Charge transfer with six strictly correlated electrons on 8 sites of a square lattice

A finite lattice model has six electrons, at most two per site. The sites are A (0,0), B (1,0), C (2,0), D (3,0), E (4,0), F (2,1), G (3,1), H (2,2):

  A B C D E
      F G
      H

The Coulomb pair energy 60/r is rounded to w = 60, 42, 30, 27, 21, 20, 19, 15 at squared distances r² = 1, 2, 4, 5, 8, 9, 10, 16. A pair on one site has w = 180. For 0 ≤ x ≤ 1 the mean occupations are ρ = A 1.3 − x, B 1, C 0.5, D x, E 0.7, F 1.1, G 0.7, H 0.7. A plan is a mixture of configurations (lists of occupied sites) with these means, and V(x) is the least mean repulsion of any plan.

The pair energies are
    A   B   C   D   E   F   G   H
A 180  60  30  20  15  27  19  21
B     180  60  30  20  42  27  27
C         180  60  30  60  42  30
D             180  60  42  60  27
E                 180  27  42  21
F                     180  60  60
G                         180  42
H                             180

Lower bounds. For a potential u on the sites, let c be the least of repulsion minus summed u over the 784 configurations. Averaging over a plan gives V(x) ≥ c + Σ u_i ρ_i(x), a line of slope u_D − u_A. Each u below is optimal at the stated x, and a configuration that attains c is in brackets.
1. At x = 0, u = (178, 117, 97, 50, 0, 213, 77, 48) has c = 826 − 949 = −123 (AABDFF) and Σuρ = 718.7 − 128x, so V ≥ 595.7 − 128x.
2. At x = 1, u = (0, 69, 105, 102, 23, 206, 96, 36) has c = 661 − 606 = 55 (ABDEFF) and Σuρ = 456.6 + 102x, so V ≥ 511.6 + 102x.
3. Lines 1 and 2 cross at x ≈ 0.37, where u = (8, 72, 88, 54, 0, 202, 68, 37) has c = 561 − 438 = 123 (ABCEFG) and Σuρ = 422.1 + 46x, so V ≥ 545.1 + 46x.
4. Lines 1 and 3 cross at x ≈ 0.29, where u = (174, 113, 97, 54, 0, 211, 77, 46) has c = 826 − 937 = −111 (AABDFF) and Σuρ = 705.9 − 120x, so V ≥ 594.9 − 120x.
5. Lines 2 and 3 cross at x ≈ 0.60, where u = (0, 66, 97, 71, 0, 191, 65, 29) has c = 596 − 454 = 142 (ABCDFH) and Σuρ = 390.4 + 71x, so V ≥ 532.4 + 71x.
6. Lines 1 and 4 cross at x = 0.1, where u = (176, 115, 97, 53, 0, 210, 77, 46) has c = 826 − 940 = −114 (AABDFF) and Σuρ = 709.4 − 123x, so V ≥ 595.4 − 123x.
7. Lines 3 and 5 cross at x ≈ 0.51, where u = (5, 69, 97, 66, 0, 196, 65, 34) has c = 596 − 467 = 129 (ABCDFH) and Σuρ = 408.9 + 61x, so V ≥ 537.9 + 61x.
8. Lines 2 and 5 cross at x ≈ 0.67, where u = (0, 66, 97, 87, 16, 191, 81, 29) has c = 561 − 451 = 110 (ABCEFG) and Σuρ = 412.8 + 87x, so V ≥ 522.8 + 87x.
9. Lines 1 and 6 cross at x = 0.06, where u = (176, 115, 97, 52, 0, 211, 77, 46) has c = 826 − 941 = −115 (AABDFF) and Σuρ = 710.5 − 124x, so V ≥ 595.5 − 124x.
10. Lines 4 and 6 cross at x ≈ 0.17, where u = (175, 114, 97, 54, 0, 210, 77, 46) has c = 826 − 938 = −112 (AABDFF) and Σuρ = 707.1 − 121x, so V ≥ 595.1 − 121x.
11. Lines 3 and 7 cross at x = 0.48, where u = (5, 69, 85, 54, 0, 196, 65, 34) has c = 561 − 420 = 141 (ABCEFG) and Σuρ = 402.9 + 49x, so V ≥ 543.9 + 49x.
12. Lines 2 and 8 cross at x ≈ 0.75, where u = (0, 68, 104, 94, 16, 198, 88, 29) has c = 639 − 552 = 87 (ABCDFG) and Σuρ = 430.9 + 94x, so V ≥ 517.9 + 94x.
13. Lines 2 and 12 cross at x ≈ 0.79, where u = (0, 69, 105, 96, 17, 200, 90, 30) has c = 639 − 560 = 79 (ABCDFG) and Σuρ = 437.4 + 96x, so V ≥ 516.4 + 96x.

Upper bounds. At both ends, and wherever the highest line changes, a plan attains it:
x = 0: 0.3 ABCFGH + 0.2 AABEFG + 0.2 ABCEFH + 0.2 ABEFGH + 0.1 AABEFF costs 0.3·607 + 0.2·640 + 0.2·530 + 0.2·510 + 0.1·776 = 595.7.
Lines 1 and 9, x = 0.2/4 = 0.05: 0.25 ABCEFH + 0.25 ABCFGH + 0.2 AABEFG + 0.2 ABEFGH + 0.05 AABDFF + 0.05 ABEFFG costs 0.25·530 + 0.25·607 + 0.2·640 + 0.2·510 + 0.05·826 + 0.05·675 = 589.3.
Lines 9 and 6, x = 0.1: 0.3 ABEFGH + 0.2 ABCEFH + 0.2 ABCFGH + 0.1 AABDFF + 0.1 AABEFG + 0.1 ABCEFG costs 0.3·510 + 0.2·530 + 0.2·607 + 0.1·826 + 0.1·640 + 0.1·561 = 583.1.
Lines 6 and 10, x = 0.3/2 = 0.15: 0.35 ABEFGH + 0.2 ABCEFH + 0.15 ABCEFG + 0.15 ABCFGH + 0.1 AABDFF + 0.05 AABDFG costs 0.35·510 + 0.2·530 + 0.15·561 + 0.15·607 + 0.1·826 + 0.05·693 = 576.95.
Lines 10 and 4, x = 0.2: 0.3 ABEFGH + 0.2 ABCEFG + 0.2 ABCEFH + 0.1 AABDFF + 0.1 ABCFGH + 0.1 ABDFGH costs 0.3·510 + 0.2·561 + 0.2·530 + 0.1·826 + 0.1·607 + 0.1·564 = 570.9.
Lines 4 and 3, x = 49.8/166 = 0.3: 0.3 ABCEFH + 0.3 ABDFGH + 0.2 ABCEFG + 0.1 ABEFFG + 0.1 ABEFGH costs 0.3·530 + 0.3·564 + 0.2·561 + 0.1·675 + 0.1·510 = 558.9.
Lines 3 and 11, x = 1.2/3 = 0.4: 0.3 ABDFGH + 0.2 ABCEFG + 0.2 ABCEFH + 0.1 ABDEFF + 0.1 ABEFGH + 0.1 BCEFGH costs 0.3·564 + 0.2·561 + 0.2·530 + 0.1·661 + 0.1·510 + 0.1·590 = 563.5.
Lines 11 and 7, x = 6/12 = 0.5: 0.3 ABDFGH + 0.2 ABCEFG + 0.2 BCEFGH + 0.1 ABCEFH + 0.1 ABDEFF + 0.1 ABDEFH costs 0.3·564 + 0.2·561 + 0.2·590 + 0.1·530 + 0.1·661 + 0.1·499 = 568.4.
Lines 7 and 5, x = 5.5/10 = 0.55: 0.25 ABDFGH + 0.25 BCEFGH + 0.2 ABCEFG + 0.15 ABDEFH + 0.1 ABDEFF + 0.05 ABCDFH costs 0.25·564 + 0.25·590 + 0.2·561 + 0.15·499 + 0.1·661 + 0.05·596 = 571.45.
Lines 5 and 8, x = 9.6/16 = 0.6: 0.3 ABDFGH + 0.2 ABCEFG + 0.2 BCEFGH + 0.1 ABDEFF + 0.1 ABDEFH + 0.1 BCDEFH costs 0.3·564 + 0.2·561 + 0.2·590 + 0.1·661 + 0.1·499 + 0.1·596 = 575.
Lines 8 and 12, x = 4.9/7 = 0.7: 0.3 ABDFGH + 0.2 BCDEFH + 0.2 BCEFGH + 0.1 ABCEFG + 0.1 ABDEFF + 0.1 ABDEFG costs 0.3·564 + 0.2·596 + 0.2·590 + 0.1·561 + 0.1·661 + 0.1·551 = 583.7.
Lines 12 and 13, x = 1.5/2 = 0.75: 0.25 ABDFGH + 0.25 BCEFGH + 0.2 BCDEFH + 0.15 ABDEFG + 0.1 ABDEFF + 0.05 ABCDFG costs 0.25·564 + 0.25·590 + 0.2·596 + 0.15·551 + 0.1·661 + 0.05·639 = 588.4.
Lines 13 and 2, x = 4.8/6 = 0.8: 0.2 ABDEFG + 0.2 ABDFGH + 0.2 BCDEFH + 0.2 BCEFGH + 0.1 ABDEFF + 0.1 BCDFGH costs 0.2·551 + 0.2·564 + 0.2·596 + 0.2·590 + 0.1·661 + 0.1·669 = 593.2.
x = 1: 0.3 BCDFGH + 0.2 ABDEFG + 0.2 BCDEFH + 0.2 BDEFGH + 0.1 ABDEFF costs 0.3·669 + 0.2·551 + 0.2·596 + 0.2·587 + 0.1·661 = 613.6.
Mixing neighbouring plans attains it in between, so V is exact throughout. Its greatest sag below its end-to-end chord is 42.17, and relative to that the largest gap was 31% with 2 lines, 5.3% with 3 or 4, 2.7% with 5 to 7, 0.77% with 8 to 11 and 0.18% with 12.

At a kink two potentials are optimal, so their difference stops a combination of counts n from fluctuating:
x | slope | in every optimal plan
0.05 | −128 → −124 | 2n(D) + n(CEG) = 2
0.1 | −124 → −123 | n(D) − n(F) = −1
0.15 | −123 → −121 | n(D) − n(AB) = −2
0.2 | −121 → −120 | n(F) − n(AB) = −1
0.3 | −120 → 46 | 9n(DE) − 32n(B) − 157n(A) = −180, and also n(A) = 1
0.4 | 46 → 49 | n(DE) − n(F) = 0
0.5 | 49 → 61 | n(CD) = 1
0.55 | 61 → 71 | 10n(D) + 5n(CEG) + 2n(B) = 17
0.6 | 71 → 87 | n(DEG) = 2
0.7 | 87 → 94 | 7n(AEH) + 5n(B) = 19
0.75 | 94 → 96 | n(DFG) − n(A) = 2
0.8 | 96 → 102 | n(ABC) = 2
For any bias b between −120 and 46, V(x) − bx is least at x = 0.3.